A moment hierarchy for spins 5/2 on a 9-site fragment of the square lattice

All 9 sites have spin s = 5/2. H = Σ J Sᵢ·Sⱼ over 10 bonds:
J = 1 on 1–3, 2–3, 2–5, 3–6, 4–5, 4–8, 5–6, 5–9, 7–8, 8–9
It has 1.0×10⁷ states and 8 site symmetries. Enclose its ground-state energy E₀.

Bounds are rounded outwards (lower ones down, upper ones up). Gaps and percentages come from the printed bounds.

Luttinger–Tisza. As a matrix, J + diag(μ) ⪰ 0 for μ = 1 on {1,7}, 2 on {2,4,6,9}, 3 on {3,8} and 4 on {5}. Then H + ½Σ μSᵢ² is a sum of squares, and E₀ ≥ −½Σ μ s(s+1) = −½(2×1×8.75 + 4×2×8.75 + 2×3×8.75 + 4×8.75) ≥ −87.500. With s² instead, unentangled states have ⟨H⟩ ≥ −62.500.

Or split H into solvable pieces and their symmetry images, and add up the minima. S(A) sums the spins on the sites A:
  S₅·S(2,4,6,9) ≥ −(5/2)×(10 + 1) = −27.5
  S₃·S(1,2,6) ≥ −(5/2)×(15/2 + 1) = −21.25; likewise S₈·S(4,7,9)
So E₀ ≥ −27.5 − 2×21.25 = −70. Luttinger–Tisza's optimum would make S₅·S(2,4,6,9) ≈ −35.0, below its minimum.

From above, couple spins of sizes a and b to c (a ⊗ b → c), step by step. In a coupled state Sᵢ acts as gᵢS(A) (projection theorem), with g = 1 at first. Joining A to B adds the energy K times the product S(A)·S(B), where K = Σ J gᵢgⱼ over the bonds between them:
  Align S(1,2,6) to 15/2: g = 1/3.
  Align S(4,7,9) to 15/2: g = 1/3.
  S(4,7,9) with S₈, 15/2 ⊗ 5/2 → 5: product (30 − 63.75 − 8.75)/2 = −21.25, K = 3×1×(1/3) = 1, energy −21.25; g scales by (63.75 − 21.25)/30 = 17/12 and −5/12.
  S(1,2,6) with S₃, 15/2 ⊗ 5/2 → 5: product (30 − 63.75 − 8.75)/2 = −21.25, K = 3×1×(1/3) = 1, energy −21.25; g scales by (63.75 − 21.25)/30 = 17/12 and −5/12.
  S(1,2,3,6) with S(4,7,8,9), 5 ⊗ 5 → 10: product (110 − 30 − 30)/2 = 25, K = 0, energy 0; g scales by 1/2 and 1/2.
  S(1,2,3,4,6,7,8,9) with S₅, 10 ⊗ 5/2 → 15/2: product (63.75 − 110 − 8.75)/2 = −27.5, K = 4×1×(17/72) = 17/18, energy −935/36.
So E₀ ≤ −2×21.25 − 935/36 = −2465/36, with S = 15/2.

Matrix-product states of spin 15/2 keeping 10, 30 and 100 multiplets (1 s) certify E₀ ≤ −69.311, −69.3173 and −69.3173. From below, minimize ⟨H⟩ over moments that obey ⟨O†O⟩ ≥ 0 for O in a growing span of operators, and two commutator conditions that any ground state meets. Quadratics are Sᵢ·Sⱼ, Sᵢ×Sⱼ and the symmetric traceless tensors SᵢᵃSⱼᵇ (also with i = j). Gaps are relative to the best trial energy, −69.3173:
  the identity and the 9 spins, which is Luttinger–Tisza with the best μ (13 moments, <0.1 s): E₀ ≥ −87.500, gap 26%
  + quadratics on the 10 bonds (68 moments, <0.1 s): E₀ ≥ −70.416, gap 1.6%
  + quadratics on 22 pairs within distance 2 (134 moments, <0.1 s): E₀ ≥ −69.446, gap 0.19%
  + quadratics on all 36 pairs (181 moments, 0.1 s): E₀ ≥ −69.360, gap 0.062%
  + ⟨[H, Sᵢ·Sⱼ×Sₖ]⟩ = 0 (181 moments, 0.1 s): E₀ ≥ −69.356, gap 0.056%
  + ⟨[O†, [H, O]]⟩ ≥ 0 (181 moments, 0.4 s): E₀ ≥ −69.350, gap 0.047%
  + Sᵢ(Sⱼ·Sₖ) and Sᵢ·Sⱼ×Sₖ on connected sites (428 moments, 0.4 s): E₀ ≥ −69.3193, gap 0.0029%
So −7.70215 ≤ E₀/9 ≤ −7.70192. Entanglement gains at least −62.5 + 69.3173 = 6.8173, and the enclosure's width, 0.002, is 0.029% of that.

The quadratics gain 18.14 in reaching −69.360. That bound falls to −70.731 (8% of the gain lost) without Sᵢ·Sⱼ, falls to −81.803 (69% of the gain lost) without Sᵢ×Sⱼ and barely changes without the tensors.

Uncertified mean ⟨Sᵢ·Sⱼ⟩ in the last relaxation (trial state in brackets), for 30 of the 36 pairs:
  distance 1: −7.18 (−7.18) on 2 pairs like 1–3, −6.96 (−6.96) on 4 pairs like 2–3, −6.78 (−6.78) on 4 pairs like 2–5
  distance 2: 6.13 (6.13) on 4 pairs like 1–2, 5.92 (5.92) on 4 pairs like 2–4, 6.25 (6.25) on 2 pairs like 2–6, 5.81 (5.81) on 2 pairs like 3–5
  distance 3: −5.72 (−5.72) on 2 pairs like 1–5
  distance 4: 5.71 (5.71) on 4 pairs like 1–4
  distance 5: −5.29 (−5.29) on 2 pairs like 1–8
The pieces' gap of 0.98% arises as the trial state's unrounded correlations give S₅·S(2,4,6,9) ≈ −27.11 against −27.5 and S₃·S(1,2,6) ≈ −21.10 against −21.25.

With ⟨H⟩ at most the trial energy, quadratics and commutators certify that in any ground state ⟨Sᵢ·Sⱼ⟩, averaged over the 4 pairs like 2–5, is in [−6.79, −6.77], below the unentangled limit −6.25. Likewise 63.3 ≤ S(S+1) ≤ 64, so the total spin is 15/2. As no loop is frustrated, Lieb–Mattis agrees.